Four particles on a line with contact forces, of masses 1, 1, 5 and 5

In the 1D continuum (ħ = 1), four particles with masses 1, 1, 5 and 5 have
H = p₁²/2 + p₂²/2 + p₃²/10 + p₄²/10 − δ(x₁₂) − 2δ(x₁₃) − δ(x₁₄) − 2δ(x₂₃) − δ(x₂₄).
E is the bottom of the spectrum at zero total momentum, with no exchange symmetry imposed. Here xᵢⱼ = xᵢ − xⱼ.

Final and intermediate bounds are rounded outwards (lower ones down, upper ones up). Percentage gaps come from the printed bounds.

1. Pairs. If the momentum k is conjugate to a separation x, the lowest level of ak² − gδ(x) is −g²/(4a). A sum of such terms is at least the sum of their minima, and repulsions can be dropped. If each particle splits its kinetic energy equally among its attractive pairs, they get a = 1/3, 13/60, 13/60, 13/60, 13/60, and E ≥ −(1/(1/3) + 2·4/(13/60) + 2/(13/60))/4 = −639/52 ≥ −12.289.

2. Local energy. The kinks of ψ = exp(−(1/6)(3|x₁₂| + 10|x₁₃| + 5|x₁₄| + 10|x₂₃| + 5|x₂₄|)) cancel every δ. With the particles in a given order, ψ decays along each gap at a rate that sums the coefficients across it. Let Q = Σ (change of rate at a particle)²/(its mass). With rates in units of 1/6, Hψ/ψ = −(1/72)Q. Up to symmetry the orders are
1234: rates 18, 30, 10; Q = 18² + 12² + 20²/5 + 10²/5 = 568
1243: rates 18, 30, 20; Q = 18² + 12² + 10²/5 + 20²/5 = 568
1324: rates 18, 18, 10; Q = 18² + 8² + 10²/5 = 408
1342: rates 18, 18, 18; Q = 18² + 18² = 648
1423: rates 18, 18, 20; Q = 18² + 2² + 20²/5 = 408
3124: rates 20, 18, 10; Q = 20²/5 + 2² + 8² + 10²/5 = 168
By Barta's inequality the worst order, 1342, gives E ≥ −(1/72)·648 = −9.

3. The same ψ as a trial state. An order's weight is its relative multiplicity (1 unless marked) over the product of its rates:
Σ weights = 1/5400 + 1/10800 + 1/3240 + 1/5832 + 1/6480 + 1/3600 ≤ 0.0011900,
Σ weights·Q = 568/5400 + 568/10800 + 408/3240 + 648/5832 + 408/6480 + 168/3600 = 227/450 ≥ 0.50444,
so E ≤ −(1/72)·0.50444/0.0011900 ≤ −5.887.

Result: −9 ≤ E ≤ −5.887. Relative to the trial state's total binding, 5.887, the gaps are 109% (equal shares) and 52.9% (local energy). Orders equivalent to 1342 hold 14.4% of ψ², and those equivalent to 1324, with the largest weight, hold 25.9%.

The same argument bounds each pair of fragments. Their largest Q add up to one of these values, each shown for one split:
234 and 1: 15² + 10²/5 + 5²/5 = 250
124 and 3: 8² + 8² = 128
123 and 4: 13² + 13² = 338
34 and 12: 3² + 3² = 18
24 and 13: 5² + 5²/5 + 10² + 10²/5 = 150
So the break-up threshold is at least −(1/72)·338 ≥ −4.695, and the cluster is bound by at least 1.192.

Second case. Four particles with masses 5, 5, 1 and 1 have
H = p₁²/10 + p₂²/10 + p₃²/2 + p₄²/2 − δ(x₁₃) − δ(x₁₄) − 3δ(x₂₄) − 2δ(x₃₄).

1. Pairs. If each particle splits its kinetic energy equally among its attractive pairs, they get a = 0.3, 13/60, 4/15, 5/12, and E ≥ −(1/0.3 + 1/(13/60) + 9/(4/15) + 4/(5/12))/4 ≥ −12.825.

2. Local energy. The kinks of ψ = exp(−(1/6)(5|x₁₃| + 5|x₁₄| + 15|x₂₄| + 6|x₃₄|)) cancel every δ. With rates in units of 1/6, Hψ/ψ = −(1/72)Q. Up to symmetry the orders are
1234: rates 10, 25, 26; Q = 10²/5 + 15²/5 + 1² + 26² = 742
1243: rates 10, 25, 11; Q = 10²/5 + 15²/5 + 14² + 11² = 382
1324: rates 10, 11, 26; Q = 10²/5 + 1² + 15²/5 + 26² = 742
1342: rates 10, 11, 15; Q = 10²/5 + 1² + 4² + 15²/5 = 82
1423: rates 10, 26, 11; Q = 10²/5 + 16² + 15²/5 + 11² = 442
1432: rates 10, 26, 15; Q = 10²/5 + 16² + 11² + 15²/5 = 442
2134: rates 15, 25, 26; Q = 15²/5 + 10²/5 + 1² + 26² = 742
2143: rates 15, 25, 11; Q = 15²/5 + 10²/5 + 14² + 11² = 382
2314: rates 15, 26, 26; Q = 15²/5 + 11² + 26² = 842
2413: rates 15, 11, 11; Q = 15²/5 + 4² + 11² = 182
3124: rates 11, 11, 26; Q = 11² + 15²/5 + 26² = 842
3214: rates 11, 26, 26; Q = 11² + 15²/5 + 26² = 842
By Barta's inequality a worst order, 2314, gives E ≥ −(1/72)·842 = −421/36 ≥ −11.695.

3. The same ψ as a trial state.
Σ weights = 1/6500 + 1/2750 + 1/2860 + 1/1650 + 1/2860 + 1/3900 + 1/9750 + 1/4125 + 1/10140 + 1/1815 + 1/3146 + 1/7436 = 32/9075 ≤ 0.0035262,
Σ weights·Q = 742/6500 + 382/2750 + 742/2860 + 82/1650 + 442/2860 + 442/3900 + 742/9750 + 382/4125 + 842/10140 + 182/1815 + 842/3146 + 842/7436 = 4728/3025 ≥ 1.5629,
so E ≤ −(1/72)·1.5629/0.0035262 ≤ −6.155.

Result: −11.695 ≤ E ≤ −6.155. Relative to the trial state's total binding, 6.155, the gaps are 108% (equal shares) and 90.0% (local energy). Orders equivalent to 2314 hold 2.8% of ψ², and those equivalent to 1342, with the largest weight, hold 17.2%.

The same argument bounds each pair of fragments. Their largest Q add up to one of these values, each shown for one split:
234 and 1: 15²/5 + 6² + 21² = 522
134 and 2: 11² + 11² = 242
124 and 3: 5²/5 + 15²/5 + 20² = 450
123 and 4: 5²/5 + 5² = 30
34 and 12: 6² + 6² = 72
24 and 13: 15²/5 + 15² + 5²/5 + 5² = 300
So the break-up threshold is at least −(1/72)·522 = −7.25, which is too low for −6.155 to prove binding.

Third case. Four particles with masses 5, 1, 1 and 5 have
H = p₁²/10 + p₂²/2 + p₃²/2 + p₄²/10 + δ(x₁₂) − δ(x₁₃) − 4δ(x₁₄) − 3δ(x₂₃) − 2δ(x₂₄) − δ(x₃₄).

1. Pairs. If each particle splits its kinetic energy equally among its attractive pairs, they get a = 13/60, 1/12, 5/12, 17/60, 0.2, and E ≥ −(1/(13/60) + 16/(1/12) + 9/(5/12) + 4/(17/60) + 1/0.2)/4 ≥ −59.34.

2. Local energy. The kinks of ψ = exp(−(1/6)(−5|x₁₂| + 5|x₁₃| + 60|x₁₄| + 9|x₂₃| + 10|x₂₄| + 5|x₃₄|)) cancel every δ. With rates in units of 1/6, Hψ/ψ = −(1/72)Q. Up to symmetry the orders are
1234: rates 60, 84, 75; Q = 60²/5 + 24² + 9² + 75²/5 = 2502
1243: rates 60, 84, 19; Q = 60²/5 + 24² + 65²/5 + 19² = 2502
1324: rates 60, 69, 75; Q = 60²/5 + 9² + 6² + 75²/5 = 1962
1342: rates 60, 69, 14; Q = 60²/5 + 9² + 55²/5 + 14² = 1602
1423: rates 60, 15, 19; Q = 60²/5 + 45²/5 + 4² + 19² = 1502
1432: rates 60, 15, 14; Q = 60²/5 + 45²/5 + 1² + 14² = 1322
2134: rates 14, 84, 75; Q = 14² + 70²/5 + 9² + 75²/5 = 2382
2143: rates 14, 84, 19; Q = 14² + 70²/5 + 65²/5 + 19² = 2382
2314: rates 14, 15, 75; Q = 14² + 1² + 60²/5 + 75²/5 = 2042
2413: rates 14, 69, 19; Q = 14² + 55²/5 + 50²/5 + 19² = 1662
3124: rates 19, 69, 75; Q = 19² + 50²/5 + 6² + 75²/5 = 2022
3214: rates 19, 15, 75; Q = 19² + 4² + 60²/5 + 75²/5 = 2222
By Barta's inequality a worst order, 1234, gives E ≥ −(1/72)·2502 = −34.75.

3. The same ψ as a trial state.
Σ weights = 1/378000 + 1/95760 + 1/310500 + 1/57960 + 1/17100 + 1/12600 + 1/88200 + 1/22344 + 1/15750 + 1/18354 + 1/98325 + 1/21375 ≤ 0.00040243,
Σ weights·Q = 2502/378000 + 2502/95760 + 1962/310500 + 1602/57960 + 1502/17100 + 1322/12600 + 2382/88200 + 2382/22344 + 2042/15750 + 1662/18354 + 2022/98325 + 2222/21375 ≥ 0.73779,
so E ≤ −(1/72)·0.73779/0.00040243 ≤ −25.46.

Result: −34.75 ≤ E ≤ −25.46. Relative to the trial state's total binding, 25.46, the gaps are 133% (equal shares) and 36.5% (local energy). Orders equivalent to 1234 hold 0.66% of ψ², and those equivalent to 1432, with the largest weight, hold 19.7%.

The same argument bounds each pair of fragments. Their largest Q (0 for one without attraction) add up to one of these values, each shown for one split:
234 and 1: 19² + 5²/5 + 14² = 562
134 and 2: 65²/5 + 65²/5 = 1690
124 and 3: 5² + 65²/5 + 70²/5 = 1850
123 and 4: 14² + 14² = 392
34 and 12: 5² + 5²/5 = 30
24 and 13: 10² + 10²/5 + 5²/5 + 5² = 150
23 and 14: 9² + 9² + 60²/5 + 60²/5 = 1602
So the break-up threshold is at least −(1/72)·1850 ≥ −25.70, which is too low for −25.46 to prove binding.